Do 3pπ and 4fσ cross in NeF¹⁸⁺?

An electron in ℝ³ has H = −½Δ − 10/r_A − 9/r_B in atomic units, with A and B fixed R apart. In ξ = (r_A+r_B)/R and η = (r_B−r_A)/R, the level 3pπ has axial angular momentum m = 1, one node in ξ and no node in η, and 4fσ has m = 0, no node in ξ and 3 nodes in η (the names are those of the united atom). Are their energies E(R) ever equal?

Bounds are rounded outwards (lower ones down, upper ones up). The column "apart by at least" and the percentage come from the printed bounds.

3pπ starts from charge 19's 3p as −361/18 + (722/9)R². At large R, 3pπ becomes A's n = 3 parabolic state with n₁ = 1, n₂ = 0, at −50/9. There it is about −50/9 − 9/R + 81/(20R²).
4fσ starts from charge 19's 4f as −361/32 − (361/112)R². 1sσ, 2pσ, 3dσ and 4fσ never cross, so at large R they end at −50 (n = 1 on A), −81/2 (n = 1 on B), −25/2 (n = 2 on A) and −81/8 (n = 2 on B), 4fσ with parabolic numbers n₁ = 0, n₂ = 1. There it is about −81/8 − 10/R − 10/(3R²).
These series put 3pπ lower at small R and 4fσ lower at large R.

With E = −2p²/R², 2r_Ar_B(H−E) is the sum of X = −∂(ξ²−1)∂ + m²/(ξ²−1) + p²(ξ²−1) − 19Rξ on ξ > 1 and Y = −∂(1−η²)∂ + m²/(1−η²) + p²(1−η²) − Rη on |η| < 1. 3pπ pairs X's second eigenvalue α with Y's lowest β, and 4fσ the lowest with the fourth. As α + β grows with p and vanishes at the level, a level is above a trial energy exactly when its α + β > 0 there. On Laguerre and Legendre series, X and Y are diagonal plus a sum of squares. Dropping the squares beyond a cut gives exact floors under α and β, and zeroing the coefficients beyond it gives ceilings.
At R = 0.5 and p = 1.3, 3pπ has α ≤ −4.8 and β ≤ 3.4, so α + β ≤ −1.4; 4fσ has α ≥ −11.9 and β ≥ 12.8, so α + β ≥ 0.9. So 3pπ < −2(1.3/0.5)² < 4fσ.
At R = 0.9 and p = 2.4, 3pπ has α ≥ −4 and β ≥ 6, so α + β ≥ 2; 4fσ has α ≤ −15.8 and β ≤ 15.0, so α + β ≤ −0.8. So 4fσ < −2(2.4/0.9)² < 3pπ.
Hence they cross between 0.5 and 0.9. At 0.9, cuts at N Laguerre and L Legendre terms give:
N | L | 4fσ | 3pπ | apart by at least | time
3 | 5 | [−19.8, −15.4] | [−12.5, −12.4] | 2.9 | 10 ms
3 | 7 | [−15.67, −15.63] | [−12.49, −12.47] | 3.14 | 10 ms

Bisecting [0.5, 0.9], with cuts that enclose each level to 1/30 of their difference before rounding:
R | 3pπ | 4fσ | lower | N, L (each the larger of the two levels')
0.7 | [−13.65, −13.64] | [−13.78, −13.76] | 4fσ | 4, 7
0.6 | [−14.4, −14.3] | [−13.0, −12.9] | 3pπ | 3, 6
0.65 | [−14.00, −13.98] | [−13.34, −13.31] | 3pπ | 3, 6
0.68 | [−13.79, −13.77] | [−13.60, −13.58] | 3pπ | 4, 6
0.69 | [−13.714, −13.712] | [−13.675, −13.674] | 3pπ | 4, 8
0.695 | [−13.680, −13.678] | [−13.721, −13.720] | 4fσ | 4, 8
0.692 | [−13.6993, −13.6991] | [−13.6930, −13.6929] | 3pπ | 4, 8
0.694 | [−13.686, −13.685] | [−13.712, −13.711] | 4fσ | 4, 8
A crossing lies in [0.692, 0.694], a range of 0.29%. The product RE falls as R grows, by the virial theorem, so the energy there is between 0.694×(−13.686)/0.692 ≥ −13.726 and 0.692×(−13.699)/0.694 ≤ −13.659, using long cuts for 3pπ's floor at 0.694 and its ceiling at 0.692.

There, uncertified, 3pπ has kinetic energy 9.09, ⟨ξ⟩ = 2.08 and ⟨η⟩ = 0.10 in its eigenfunctions of X and Y, and 4fσ has 20.04, 1.72 and −0.01, so the slopes differ by 10.95/0.692 ≈ 16.

Since RE falls, on a stretch [x, y] the difference 3pπ − 4fσ is at least (y × 3pπ's floor at y − x × 4fσ's ceiling at x)/y:
on [1.06, 1.5], (1.06×16.6 − 1.5×10.3)/1.5 ≥ 1.43;
on [0.9, 1.06], (0.9×15.6 − 1.06×11.8)/1.06 ≥ 1.44.
That excludes a crossing from 0.9 to 1.5.